Anisotropic two-photon Rabi model with a Kerr term: which of two sectors lies lower

A doublet (σz = ±1, σ₊ = σ₋† = |↑⟩⟨↓|) couples to an untruncated oscillator a. In units of a's quantum,
H = a†a + 2.5σz + 0.1a†²a² + 0.2(a²σ₊ + a†²σ₋) + 0.3(a†²σ₊ + a²σ₋).
E₁ is the lowest energy among the states that H connects to |0,↓⟩ (no quanta), and E₂ the same for |1,↓⟩. Enclose E₂ − E₁.

Bounds are rounded outwards (lower ones down, upper ones up), and pivots are rounded down. Gaps come from the printed numbers.

First sector. a²σ₊ annihilates |0,↓⟩, and a†²σ₊ and a†²σ₋ alternately generate |0,↓⟩, |2,↑⟩, |4,↓⟩, |6,↑⟩, |8,↓⟩, …. In this chain d(n) = ⟨n|H|n⟩ and β(n) = ⟨n−1|H|n⟩², counting sites from 0.
|4j,↓⟩: d(2j) = 4j − 2.5 + 0.1(4j)(4j−1) = 1.6j² + 3.6j − 2.5, β(2j) = 0.04(4j)(4j−1).
|4j+2,↑⟩: d(2j+1) = (4j+2) + 2.5 + 0.1(4j+2)(4j+1) = 1.6j² + 5.2j + 4.7, β(2j+1) = 0.09(4j+2)(4j+1).
Thus d = −2.5, 4.7, 2.7, 11.5, 11.1, 21.5, 22.7, 34.7, … and β = 0, 0.18, 0.48, 2.7, 2.24, 8.1, 5.28, 16.38, ….

Second sector. a²σ₊ annihilates |1,↓⟩, and a†²σ₊ and a†²σ₋ alternately generate |1,↓⟩, |3,↑⟩, |5,↓⟩, |7,↑⟩, |9,↓⟩, ….
|4j+1,↓⟩: d(2j) = (4j+1) − 2.5 + 0.1(4j+1)(4j) = 1.6j² + 4.4j − 1.5, β(2j) = 0.04(4j+1)(4j).
|4j+3,↑⟩: d(2j+1) = (4j+3) + 2.5 + 0.1(4j+3)(4j+2) = 1.6j² + 6j + 6.1, β(2j+1) = 0.09(4j+3)(4j+2).
Thus d = −1.5, 6.1, 4.5, 13.7, 13.7, 24.5, 26.1, 38.5, … and β = 0, 0.54, 0.8, 3.78, 2.88, 9.9, 6.24, 18.9, ….

In the first sector, ψ = (20, −1) has Σψ² = 401 and Σdψ² = −1000 + 4.7 = −995.3, and the links subtract 2(20√0.18) ≥ 16.97, so ⟨H⟩ ≤ (−995.3 − 16.97)/401 ≤ −2.524. For any weight q > 0, a link can lower the energy by at most qψ(n)² + (β/q)ψ(n−1)², by a completed square. So H ≥ diag R, with R(n) = d(n) − q(n) − β(n+1)/q(n+1) and q(0) = 0. In the second sector, q(2j) = 4j+1 and q(2j+1) = 2(4j+3) give, for n ≥ 1,
R(2j) = 1.6j² + 4.4j − 1.5 − (4j+1) − 0.045(4j+2) = 1.6j² + 0.22j − 2.59,
R(2j+1) = 1.6j² + 6j + 6.1 − 2(4j+3) − 0.04(4j+4) = 1.6j² − 2.16j − 0.06.
Beyond site 3, R(n) ≥ R(5) = 2.02 ≥ x = −1.573, so there the pivots of H − x, eliminated inwards by p(n) = d(n) − x − β(n+1)/p(n+1), are at least q(n). From q(4) = 9, rounding down:
p(3): 15.273 − 2.88/9 → 14.953
p(2): 6.073 − 3.78/14.953 → 5.82
p(1): 7.673 − 0.8/5.82 → 7.535
p(0): 0.073 − 0.54/7.535 → 0.001
All are positive, so E₂ ≥ −1.573 > −2.524 ≥ E₁.

Conversely, for E₂, ψ = (10, −1) has Σψ² = 101 and Σdψ² = −150 + 6.1 = −143.9, and the links subtract 2(10√0.54) ≥ 14.69, so ⟨H⟩ ≤ (−143.9 − 14.69)/101 ≤ −1.57. For E₁, q(2j) = 4j and q(2j+1) = 2(4j+2) give
R(2j) = 1.6j² + 3.6j − 2.5 − 4j − 0.045(4j+1) = 1.6j² − 0.58j − 2.545,
R(2j+1) = 1.6j² + 5.2j + 4.7 − 2(4j+2) − 0.04(4j+3) = 1.6j² − 2.96j + 0.58.
Beyond site 3, R(n) ≥ R(5) = 1.06 ≥ x = −2.527, and from q(4) = 8:
p(3): 14.027 − 2.24/8 → 13.747
p(2): 5.227 − 2.7/13.747 → 5.03
p(1): 7.227 − 0.48/5.03 → 7.131
p(0): 0.027 − 0.18/7.131 → 0.001
Hence 0.951 ≤ E₂ − E₁ ≤ −1.57 + 2.527 = 0.957.

With more digits, and the two gaps' sum relative to the splitting of about 0.954:
last site kept | E₁ | E₂ | both gaps/splitting | decided | time
1 | [−2.52534, −2.52491] | [−1.5719, −1.5704] | 0.0020 | yes | 7 ms
2 | [−2.525249, −2.525233] | [−1.571678, −1.571619] | 7.9e-5 | yes | 7 ms
3 | [−2.52524617, −2.52524590] | [−1.5716733, −1.5716720] | 1.6e-6 | yes | 9 ms
So 0.9535726 ≤ E₂ − E₁ ≤ 0.9535742 from the last row, against 1 without the coupling. The last row's upper states have ⟨a†a⟩ ≈ 0.00733 and ⟨σz⟩ ≈ −0.993, against ⟨a†a⟩ ≈ 1.02 and ⟨σz⟩ ≈ −0.981 (uncertified).

With the couplings scaled by λ:
λ | E₂ − E₁
0.25 | [0.997, 0.998]
0.5 | [0.988, 0.989]
0.75 | [0.973, 0.974]
1 | [0.953, 0.954]
1.25 | [0.927, 0.928]
1.5 | [0.894, 0.895]
2 | [0.808, 0.809]